Completing the square for H₆⁵⁺ as a piece of the face-centred cubic lattice

Nuclei 1–6, each of charge 1, are fixed at (0,0,1), (0,1,0), (0,2,1), (1,0,2), (1,2,2) and (2,1,2), in units of 0.8/√2. An electron in ℝ³, at distances r₁, …, r₆ from them, has H = −½Δ − 1/r₁ − … − 1/r₆ in atomic units. We bound its ground energy E from below by an inequality that holds point by point.

Bounds are rounded outwards (lower ones down, upper ones up). Gaps, and the percentages of them closed, come from the printed numbers.

For any real vector field F, ‖∇ψ + Fψ‖² ≥ 0 shows that E is at least the infimum of W = V + ½div F − ½|F|², V being H's potential. With unit vectors uᵢ pointing away from the nuclei, div uᵢ = 2/rᵢ. So F = u₁ + u₂ + u₃ + u₄ + u₅ + u₆ cancels V exactly, but reaches |F| = 6 far away and proves only E ≥ −18.

The point group C₂v makes the sites within {1,3,4,5} and {2,6} equivalent. The distances are
site | to 1 | to 2 | to 3 | to 4 | to 5 | to 6
1 | 0 | 0.8 | 1.13 | 0.8 | 1.39 | 1.39
2 | 0.8 | 0 | 0.8 | 1.39 | 1.39 | 1.6

Keep those cusps but let F = Σ fᵢuᵢ weaken with tᵢ = rᵢ/(rᵢ + 1). Then V + ½div F = Σ [(fᵢ − Zᵢ)/rᵢ + ½uᵢ·∇fᵢ], Zᵢ being the charges. Tuning the coefficients, and then searching among round ones nearby, gives
f₁ = 1 − 1.9t₁ − 2.4t₁² + 0.9t₁t₂ + 0.9t₁t₃ + 1.3t₁t₄ + 1.1t₁t₆,
f₂ = 1 − t₂ − 2.2t₂² + t₂(t₁+t₃) + 0.4t₂(t₄+t₅) − 0.7t₂t₆,
and the others by symmetry. Far away every t is 1, so Σ fᵢ = 4×0.9 + 2×(−0.1) = 3.4 and W = −5.78. At some nearer points, in floating point, with W from the two rounded columns before it:
point | all tᵢ | all fᵢ | V + ½div F | ½F² | W
centroid | 0.41 0.46 0.41 0.41 0.41 0.46 | 0.56 0.47 0.56 0.56 0.56 0.47 | −5.675 | 0.008 | −5.683
midway 1–2 | 0.29 0.29 0.47 0.51 0.57 0.59 | 0.83 0.76 0.47 0.28 0.23 0.34 | −4.764 | 0.576 | −5.340
midway 1–4 | 0.29 0.51 0.55 0.29 0.55 0.51 | 0.80 0.32 0.34 0.80 0.34 0.32 | −4.832 | 0.505 | −5.337
midway 1–3 | 0.36 0.36 0.36 0.49 0.49 0.56 | 0.69 0.61 0.69 0.37 0.37 0.33 | −5.344 | 0.261 | −5.605
midway 1–5 | 0.41 0.47 0.41 0.41 0.41 0.47 | 0.58 0.42 0.58 0.58 0.58 0.42 | −5.611 | 0.071 | −5.682
At a nucleus W stays finite, but can depend on the direction of approach: −5.11 ± 0.51 at 1 and −5.06 ± 0.54 at 2. The lowest value that a search finds is −5.823, at the distances 0.80, 1.1, 0.80, 0.80, 0.80, 1.1 from the nuclei. Points prove nothing between them, so interval arithmetic covers space, up to symmetry, with about 60000 boxes, and proves W ≥ −5.83 in all of them and beyond. Hence E ≥ −5.83.

W is concave in the coefficients, so tuning them is a convex problem. The proved floors below come from unrounded coefficients, tuned with a penalty on their size and a margin far away to spare boxes; the last column is the optimum without those, on sample points and uncertified. If ten million boxes give no proof, the penalty is raised, and the table counts only the last try. Gaps are measured from the top of −5.5758 ≤ E ≤ −5.5734, which 13 Sturmian shells give in 2.8 s.
terms in fᵢ | coefficients | E ≥ | gap/(−E) | boxes | time | optimum
tᵢ | 2 | −8.12 | 46% | 2000 | 0.4 s | −8.09
up to tᵢ² | 4 | −7.45 | 34% | 6000 | 0.5 s | −7.37
up to tᵢ⁴ | 8 | −6.35 | 14% | 50000 | 1.1 s | −6.32
up to tᵢ², tᵢtⱼ | 12 | −5.81 | 4.2% | 200000 | 2.7 s | −5.78
up to tᵢ³, tᵢtⱼ | 14 | −5.644 | 1.3% | 3000000 | 20 s | −5.642
up to tᵢ⁴, tᵢtⱼ, tᵢ²tⱼ, tᵢtⱼ² | 32 | −5.605 | 0.57% | 5000000 | 35 s | −5.598

From the optimum −7.37, two more powers of tᵢ close 58% of the gap, and the products tᵢtⱼ instead close 89%. In the second row, 65% of the optimum's Lagrange multipliers sit within 0.05 of {1,3,4,5}, where W swings over −5.76 ± 1.60 with the direction. With the products that swing is ± 0.58. Leaving out one product and its symmetric partners widens the fourth row's optimal gap by under a fifth for t₁t₂ (0.8 apart), t₁t₃ (1.13 apart), t₁t₄ (0.8 apart), t₁t₅ (1.39 apart), t₁t₆ (1.39 apart) or t₂t₆ (1.6 apart).